Rotational levels of ²⁰²Hg¹²⁷I up to J = 80

For the ²Σ⁺ state of ²⁰²Hg¹²⁷I, with electron spin ignored, let ρ = r/(2.832 Å) > 0 be the scaled bond length and z = 1 − 1/ρ. At rotational quantum number J, in cm⁻¹,

H_J = 0.02697(−d²/dρ² + J(J + 1)/ρ²) + V, V = 109600z² − 314000z³ + 58000z⁴ − 504000z⁵ + 11000000z⁶.

The constant B = 0.02697 belongs to the reduced mass 77.935 u. V was fitted to B3LYP/def2-TZVPP energies from 2.62 to 3.20 Å (rms error 0.3 cm⁻¹ about its unrounded minimum) and made to keep a single well outside that range; the rounded numbers define H_J.

Bound the lowest eigenvalue E(J) for J ≤ 80, and the rotational constant B₀ = 0.02697⟨1/ρ²⟩ of the J = 0 state. All claims are about this model, not about experiment.

Bounds, including the coefficients of linear ones, the range of B₀'s percentage change and any figure marked "at least", are rounded outwards (lower ones down, upper ones up). Gaps and percentages come from the printed numbers.

By Sturm's theorem V ≥ 62950(z − 0.00042)² − 0.03 for all z < 1. The right side is Kratzer's potential, 62950/ρ² − 125847.1/ρ + 62897.1. Its 1/ρ² term joins the centrifugal one, leaving a Coulomb problem at any J. With g = 62950/0.02697 = 2334074.90 and n = ½ + √(g + (J + ½)²),

E(J) ≥ 62950·0.99958²·(1 − g/n²) − 0.03.

At J = 0, n = 1528.268028 and E ≥ 41.1; at J = 80, n = 1530.387299 and E ≥ 215.0. The curve 63000(z − 0.0009)² − 1, also under V and with its own g = 2335928.81, gives a lower bound β on the next level when n is raised by 1.

Trial functions ρ^p exp(−bρ) have rational moments. For J = 0 take p = 2009.16 and b = 2006, so that (4018.32 − k)⟨zᵏ⁺¹⟩ = (6.32 − 2k)⟨zᵏ⟩ + k⟨zᵏ⁻¹⟩ and ⟨z⟩ = 0.00157, ⟨z²⟩ = 0.00025061, ⟨z³⟩ = 9.28×10⁻⁷, ⟨z⁴⟩ = 1.87×10⁻⁷, ⟨z⁵⟩ = 8.46×10⁻¹⁰ and ⟨z⁶⟩ = 2.33×10⁻¹⁰. The kinetic energy is 0.02697·2006²/4017.32 = 27.015 and ⟨V⟩ = 27.467 − 0.291 + 0.011 − 0.0004 + 0.003. The sum ε, rounded up below, is an upper bound, and with the variance σ² Temple's lower bound is ε − σ²/(β − ε).

J | Kratzer's bound | p | b | ε | σ² | β | Temple's bound
0 | 41.1 | 2009.16 | 2006 | 54.21 | 9.18 | 122.2 | 54.06
20 | 52.4 | 2008.4 | 2005 | 65.50 | 9.18 | 133.5 | 65.36
40 | 85.2 | 2004 | 2000 | 98.29 | 9.24 | 166.2 | 98.15
60 | 139.5 | 2005 | 2000 | 152.54 | 9.15 | 220.3 | 152.40
80 | 215.0 | 1996.4 | 1990 | 228.19 | 9.23 | 295.7 | 228.04

At J = 80 the gap between the bounds, relative to the rotational energy 174.0, is 7.6% with Kratzer's curve (200 ms) and 0.086% with Temple's (70 ms, given β). Mixing in the powers ρ^(p−2) to ρ^(p+2) gives [228.15340, 228.15363], or 0.00013% (4 ms, given β, p and b), and with ρ^(p−4) to ρ^(p+4) the gap is 5.7×10⁻⁷% (6 ms). Those nine functions give 54.175761 ≤ E(0) ≤ 54.175762, 65.469199 ≤ E(20) ≤ 65.469200, 98.260540 ≤ E(40) ≤ 98.260542, 152.510462 ≤ E(60) ≤ 152.510464 and 228.153603 ≤ E(80) ≤ 228.153604.

H_J is linear in λ = J(J + 1), so E is a minimum of linear functions and concave in λ. It lies above the chord from λ = 0 to 6480, and below the line given by the J = 0 trial function, whose ⟨1/ρ²⟩ is 4012²/(4018.32·4017.32). For all 81 values of J at once,

54.175 + 0.0268484λ ≤ E(J) ≤ 54.21 + 0.026892λ.

At J = 40 (λ = 1640) this reads 98.206376 ≤ E ≤ 98.31288. The chord loses 0.054 there, against 13 for Kratzer's curve.

B₀ is the slope at λ = 0, so it lies between the slopes of the chords on either side. The operator is just as well defined for the unphysical λ = ±¼. Thirteen functions give E ≥ 54.16903836556 at λ = −¼, E ≤ 54.17576135408 at 0 and E ≥ 54.18248434161 at ¼, so 0.0268919501 ≤ B₀ ≤ 0.0268919541. Zero-point motion thus changes the rotational constant of ²⁰²Hg¹²⁷I by −0.2894% to −0.2893%. Dunham's first-order estimate, with ω = 2√(0.02697·109600) and a₁ = −314000/109600 − 2, is B + 3B²(1 + a₁)/ω = 0.026892437, too high by at least 4.8×10⁻⁷.

Concavity also makes the rigid rotor E(0) + B₀λ an upper bound. Its certified excess, beside the usual centrifugal estimate (0.02697²/109600)λ², is:

J | excess | estimate
20 | [0.0011800, 0.0011838] | 0.00117071
40 | [0.0180171, 0.0180268] | 0.017850
60 | [0.089834, 0.089853] | 0.088902
80 | [0.281993, 0.282022] | 0.27868

At J = 80 the estimate is too low by at least 0.0033.

Gaps and ratios use the printed bounds unless stated. Intermediate decimals and uncertified values are each rounded from full precision.